Combining N-representability conditions on a budget: 6 electrons in 6 orbitals of triplet meta-xylylene with its C8–H16 bond stretched to 2.25 Å

Triplet meta-xylylene (C₈H₈, SMILES [CH2]c1cccc([CH2])c1, with its heavy atoms numbered from the left), with its C8–H16 bond stretched from 1.08 to 2.25 Å. Bond lengths in Å: C2–C3 1.43; C2–C8 1.41. We keep 6 electrons in 6 localized ROHF/6-31G orbitals of the triplet, and freeze the other 50. Filled in the mean field: 1 = σ(C8–H16), 2 = π(C3–C2–C8). Half filled: 3 = p(C1), 4 = p(C7). Empty: 5 = σ*(C8–H16), 6 = π*(C3–C2–C8).

H = Σ h_pq E_pq + ½ Σ (pq|rs)(E_pq E_rs − δ_qr E_ps), where E_pq = a_p†a_q + b_p†b_q, and a and b annihilate up and down electrons. Our bounds are for this finite model, defined by these rounded integrals, with h_pq = h_qp, (pq|rs) = (qp|rs) = (rs|pq) and all others zero. Repulsion integrals under 4 were replaced by their mean field. All energies are in millihartree.
h11 = −1624, h22 = −1694, h33 = −1357, h44 = −1167, h55 = −1506, h66 = −1292, h15 = −184, h23 = −23, h24 = 74, h26 = 90, h34 = −53, h36 = 56, h46 = 54
(11|11) = 439, (11|22) = 223, (11|33) = 187, (11|44) = 187, (11|55) = 447, (11|66) = 229, (22|22) = 378, (22|33) = 288, (22|44) = 176, (22|55) = 256, (22|66) = 396, (33|33) = 425, (33|44) = 139, (33|55) = 199, (33|66) = 307, (44|44) = 425, (44|55) = 199, (44|66) = 177, (55|55) = 499, (55|66) = 265, (66|66) = 436
(12|12) = 4, (15|15) = 166, (16|16) = 5, (23|23) = 47, (24|24) = 13, (25|25) = 5, (26|26) = 88, (34|34) = 6, (36|36) = 51, (46|46) = 12, (56|56) = 6
(11|15) = −15, (11|23) = −15, (11|24) = −27, (11|26) = 7, (11|34) = 17, (11|36) = −18, (11|46) = −25, (22|15) = 68, (22|24) = −4, (22|26) = −73, (22|34) = 4, (22|36) = −9, (33|15) = 34, (33|23) = 77, (33|26) = −13, (33|34) = 8, (33|36) = 80, (44|15) = 34, (44|23) = −24, (44|24) = −17, (44|26) = 11, (44|34) = 8, (44|36) = −24, (44|46) = −18, (55|15) = 29, (55|23) = −25, (55|24) = −34, (55|26) = 11, (55|34) = 21, (55|36) = −29, (55|46) = −33, (66|15) = 73, (66|23) = 4, (66|24) = −4, (66|26) = −88, (66|34) = 5, (66|36) = −5
(12|25) = 4, (12|56) = 4, (15|23) = −17, (15|24) = −14, (15|26) = 8, (15|34) = 9, (15|36) = −19, (15|46) = −14, (16|25) = 4, (16|56) = 5, (23|26) = −14, (23|34) = 4, (23|36) = 45, (24|34) = −9, (24|46) = 12, (25|56) = 4, (26|36) = −6, (34|36) = 4, (34|46) = −8

What is the best lower bound on the energy E of the lowest triplet that we can find, if the conditions that we add to P, Q and G may cost 2000 in all? The variational 2-RDM (two-electron reduced density matrix) lower bound, or bootstrap, is a semidefinite program. Its unknowns are the one- and two-body moments (expectation values), and it minimizes ⟨H⟩ under conditions that the true state meets. The moments that it finds, the minimizer, need not be those of any state. They can be taken real, and averaged over spin rotations and the changes of orbitals' signs that leave H unchanged. For an open shell, averaging over rotations makes the program smaller but the bound weaker. We start with the sum rules ⟨N⟩ = 6, ⟨E_pq N⟩ = 6⟨E_pq⟩ and ⟨S²⟩ = 2, and with ⟨O†O⟩ ≥ 0 for every O that removes two electrons (the P condition), adds two (Q) or moves one (G).

For orbital 1, say, α1 = a1†a1, β1 = b1†b1, α1′ = 1 − α1, n1 = E11, m1 = 2 − n1, q1 = n1 − 1, S1 is its spin, and z1, s1 and d1 project on zero, single and double occupation. A configuration lists the number of electrons in each orbital. The upper bound comes from a trial state, here the lowest triplet eigenvector, at −5783.933. Its main configurations, with their weights rounded down, are 221100 86.8%, 021120 8.7%, 211101 2.1%, 201102 0.95%, 212100 0.32%, 011121 0.23%. Numbers are computed in floating point unless they are called proved. Proved bounds are rounded outwards. Unproved energies and gains can be off by 1 in their last digit, as we round them so that they add up. Working uses the printed numbers, an expectation value given without working uses the unrounded moments, and a 0 may be a small number rounded.

P, Q and G give −5790.466, which leaves a gap of 6.533. We show a few of the moments, rounded, in units of 10⁻⁴. We mostly pick ones that differ a lot from the trial state's, or that a test below depends on.
moment | meaning | trial state | minimizer
d6 | π*(C3–C2–C8) doubly occupied | 106 | 234
m2n6 | holes in π(C3–C2–C8) times electrons in π*(C3–C2–C8) | 680 | 961
S2·S3 | spin correlation of π(C3–C2–C8) and p(C1) | −101 | −253
S3·S5 | spin correlation of p(C1) and σ*(C8–H16) | 5 | 312
S3·S6 | spin correlation of p(C1) and π*(C3–C2–C8) | −121 | −234
S4·S5 | spin correlation of p(C7) and σ*(C8–H16) | 4 | 262
E32 | an electron from π(C3–C2–C8) to p(C1) | 708 | 828
Against the trial state, the minimizer changes the terms of H that move no electrons by +12.13. Among the others, it saves most on moving an electron from π(C3–C2–C8) to p(C1) (−3.30), then an electron from π(C3–C2–C8) to π*(C3–C2–C8) (−3.07), then a pair from π(C3–C2–C8) to π*(C3–C2–C8) (−2.85).

Erdahl's T1 condition is ⟨O†O + OO†⟩ ≥ 0 for any sum O of products of three annihilators. The three-body terms cancel. T2 is like T1, but for products of a creator followed by two annihilators. The negative eigenvalues of the whole T1 matrix, over spin orbitals, add up to −5510 in those units, with most weight on products of the orbitals 236 (13%), 135 (11%), 145 (11%) and 126 (9%). Those of T2 add up to −20201, led by 2†23 (4%), 5†35 (4%), 6†36 (4%) and 5†45 (4%).

To find the numbered tests, we scan thousands of simple inequalities at the minimizer, and pick a few that it breaks, favouring short ones with a large estimated gain.

(1) W = 3 S3·S6 + S4·S6 vanishes unless π*(C3–C2–C8) has an unpaired electron. If only orbital 3 has one too, W ≥ −9/4, and if only 4 has, W ≥ −¾. If both have, W is 1 in the quartet and −1 ± ½√7 in the doublets. So, rounding down, W ≥ −(19/8) s6.
⟨(19/8) s6 + 3 S3·S6 + S4·S6⟩ = (19/8)(60) + 3(−234) + (−122) = −681.5, which is impossible. The trial state gives 270.

(2) X = α3 + α6 − α2′ takes integer values, so X(X − 1) ≥ 0.
⟨½X(X − 1)⟩ = ⟨α2′ − α2′α3 − α2′α6 + α3α6⟩ = 289 − 248 − 238 + 42 = −155, which is impossible. The trial state gives 9.1.

(3) Let T = S2 + S3 + S6, the spin of π(C3–C2–C8), p(C1) and π*(C3–C2–C8), and X = s3 − s2 − s6. If just 3 is singly occupied, X = 1 and a spin is left over, so T² ≥ ¾. Otherwise X ≤ 0. So T² ≥ ¾X.
⟨T² − ¾X⟩ = ⟨(3/2) s2 + (3/2) s6 + 2 S2·S3 + 2 S2·S6 + 2 S3·S6⟩ = (3/2)(108) + (3/2)(60) + 2(−253) + 2(6) + 2(−234) = −710, which is impossible. The trial state gives 513.

(4) The spin of p(C1) can couple to π*(C3–C2–C8) only while that holds one electron, and S3·S6 is −¾ in a singlet and ¼ in a triplet. So S3·S6 ≥ −¾ s6.
⟨¾ s6 + S3·S6⟩ = ¾(60) + (−234) = −189, which is impossible. The trial state gives 77.

T2′ extends T2 by letting each of its two squares add its own single annihilators, on any of the same orbitals, to O. Braces limit O to some orbitals. Three sets in braces give the orbitals for each of O's three factors. Doublet or quartet limits O to that spin. We can ask that a few orbitals have a positive reduced density matrix, with only the electron numbers and spins that the other orbitals can complete. Its higher moments are new unknowns, shared with any other condition on those orbitals.
A condition's cost is its number of Lagrange multipliers: one for an equation or inequality, and r(r + 1)/2 for each spin block with r rows, which makes 2034 for P, Q and G. Its least eigenvalue is that of its matrix at the current minimizer, in the moments' units, with a row for each distinct product of operators. Its gain is the rise in the bound when we add it and solve again. A density matrix has a row for each allowed state. Higher moments are chosen to make the least eigenvalue as large as possible, even where kept conditions share them.
These are the candidates, each tried on its own. Some come from the tests. The others are of types drawn at random, with any orbitals picked from many choices for a large estimated gain, at this minimizer or at the one with another candidate added.
condition | cost | least eigenvalue | gain
(a) (3) for every choice of orbitals | 60 | – | 0.996
(b) density matrix of {2,3,6} | 103 | −13 | 2.299
(c) quartet T1 | 210 | −178 | 2.057
(d) T1 on {2,3,4,6} | 220 | −177 | 2.989
(e) T1 on {1,2}{3,4}{1,4,5,6} | 484 | −427 | 2.697
(f) T2′ on {3,4,5} | 606 | −591 | 0.600
(g) T2 on {2,3,6}†{2,6}{3,4,6} | 681 | −224 | 2.182
(h) doublet T1 on {1,6}{2,3,4}{1,2,4,5,6} | 820 | −430 | 3.099

Do the gains add? We try some pairs.
conditions | cost | sum of their gains | gain together
(a) and (b) | 163 | 3.295 | 2.302
(a) and (f) | 666 | 1.596 | 1.512
(b) and (c) | 313 | 4.356 | 2.462
(b) and (f) | 709 | 2.899 | 2.654
(b) and (g) | 784 | 4.481 | 2.425
(b) and (h) | 923 | 5.398 | 3.763
(c) and (f) | 816 | 2.657 | 2.417
(c) and (h) | 1030 | 5.156 | 3.392
(d) and (e) | 704 | 5.686 | 3.500
(e) and (f) | 1090 | 3.297 | 2.703
(e) and (g) | 1165 | 4.879 | 3.076
(g) and (h) | 1501 | 5.281 | 3.618
Of these pairs, (d) and (e) overlap most, by 2.186. No pair gains much more than its parts.

These are all the combinations that fit the budget and leave no room for another candidate.
conditions | cost | sum of their gains | gain together
(a), (b), (c), (d), (e) and (f) | 1683 | 11.638 | 3.514
(a), (b), (c), (d), (e) and (g) | 1758 | 13.220 | 3.514
(a), (b), (c), (d), (e) and (h) | 1897 | 14.137 | 4.215
(a), (b), (c), (d), (f) and (g) | 1880 | 11.123 | 3.246
(a), (b), (c), (f) and (h) | 1799 | 9.051 | 3.787
(a), (b), (c), (g) and (h) | 1874 | 10.633 | 3.896
(a), (b), (d), (f) and (h) | 1809 | 9.983 | 4.234
(a), (b), (d), (g) and (h) | 1884 | 11.565 | 4.211
(a), (b), (e), (f) and (g) | 1934 | 8.774 | 3.241
(a), (c), (d), (f) and (h) | 1916 | 9.741 | 4.141
(a), (c), (d), (g) and (h) | 1991 | 11.323 | 4.122
(a), (e), (f) and (h) | 1970 | 7.392 | 3.440
(b), (c), (d), (f) and (h) | 1959 | 11.044 | 4.236
(c), (e), (f) and (g) | 1981 | 7.536 | 3.080
(d), (e), (f) and (g) | 1991 | 8.468 | 3.500
(e), (g) and (h) | 1985 | 7.978 | 3.698
We keep (b), (c), (d), (f) and (h). Adding up the separate gains would have chosen (a), (b), (c), (d), (e) and (h), and lost 0.021.

The gap is now 2.297. What is still wrong with the minimizer? The unit is now 10⁻⁵.
moment | meaning | trial state | minimizer
m1m2 | holes in σ(C8–H16) times holes in π(C3–C2–C8) | 1118 | 2590
m1n5 | holes in σ(C8–H16) times electrons in σ*(C8–H16) | 37059 | 37716
m1q4 | holes in σ(C8–H16) times excess electrons in p(C7) | 2 | −263
m2n5 | holes in π(C3–C2–C8) times electrons in σ*(C8–H16) | 1121 | 2649
E62² | a pair from π(C3–C2–C8) to π*(C3–C2–C8) | −20133 | −21582
Against the trial state, the minimizer changes the terms of H that move no electrons by +3.53. Among the others, it saves most on moving a pair from π(C3–C2–C8) to π*(C3–C2–C8) (−1.28), then two electrons from σ(C8–H16) and p(C1) to σ*(C8–H16) and π*(C3–C2–C8) (−1.06), then an electron from π(C3–C2–C8) to π*(C3–C2–C8) (−0.73).

The negative eigenvalues of T1 add up to −6890, led by 156 (14%), 135 (11%), 125 (7%) and 133 (7%). Those of T2 add up to −29650, led by 5†15 (7%), 1†15 (6%), 3†15 (5%) and 2†15 (5%).

(5) X = n5 − m1, the electrons in σ(C8–H16) and σ*(C8–H16) less 2, takes integer values, so X² ≥ X.
⟨X⟩ = ⟨n5 − m1⟩ = 19194 − 19054 = 140
⟨X²⟩ = ⟨m1 + n5 + 2 z1 + 2 d5 − 2 m1n5⟩ = 19054 + 19194 + 2(9283) + 2(9321) − 2(37716) = 24
⟨½X(X − 1)⟩ = ½(24) − ½(140) = −58, which is impossible. The trial state gives 2.1.

(6) An orbital that is empty or doubly occupied acts as a spin ½ (Anderson's pseudospin), which adding a pair flips. W = ¼[(n1 − 1)(n4 − 1) − (E14² + E41²)] is a product of the pseudospins of σ(C8–H16) and p(C7). It is ¼ or −¾ if neither is singly occupied, and otherwise 0. So W ≤ ¼(1 − s4).
⟨¼(1 − s4) − W⟩ = ⟨¼ − ¼ q4 − ¼ s4 + ¼ m1q4 + ½ E41²⟩ = 25000 − ¼(−16) − ¼(99930) + ¼(−263) + ½(−15) ≈ −52, which is impossible. The trial state gives 10.5.

Leaving out each addition in turn would lose 0.095, 0.002, 0.449, 0.023 and 0.990. For comparison, P, Q and G would leave 1.134 with all of T1 at a cost of 2695, or 0.247 with all of T2′ at a cost of 30201.

For the member of the multiplet with Sz = S, which S₊ annihilates, instead of the average over rotations, P, Q and G alone would cost 5772 and leave an energy gap of 1.505.

For the conditions that we kept, the Lagrange multipliers write H as a constant plus terms with nonnegative expectation values (a sum-of-squares certificate, too long to print). Rounding them and the trial state, checking in exact arithmetic and rounding the result outwards proves −5786.231 ≤ E ≤ −5783.933.
Evaluating the certificate in the trial state shows where the remaining gap is, rounded so as to add up: 0.063 in P, 0.069 in Q, 1.444 in G, 0.168 in the density matrix of {2,3,6}, 0.043 in quartet T1, 0.105 in T1 on {2,3,4,6}, 0.041 in T2′ on {3,4,5} and 0.364 in doublet T1 on {1,6}{2,3,4}{1,2,4,5,6}.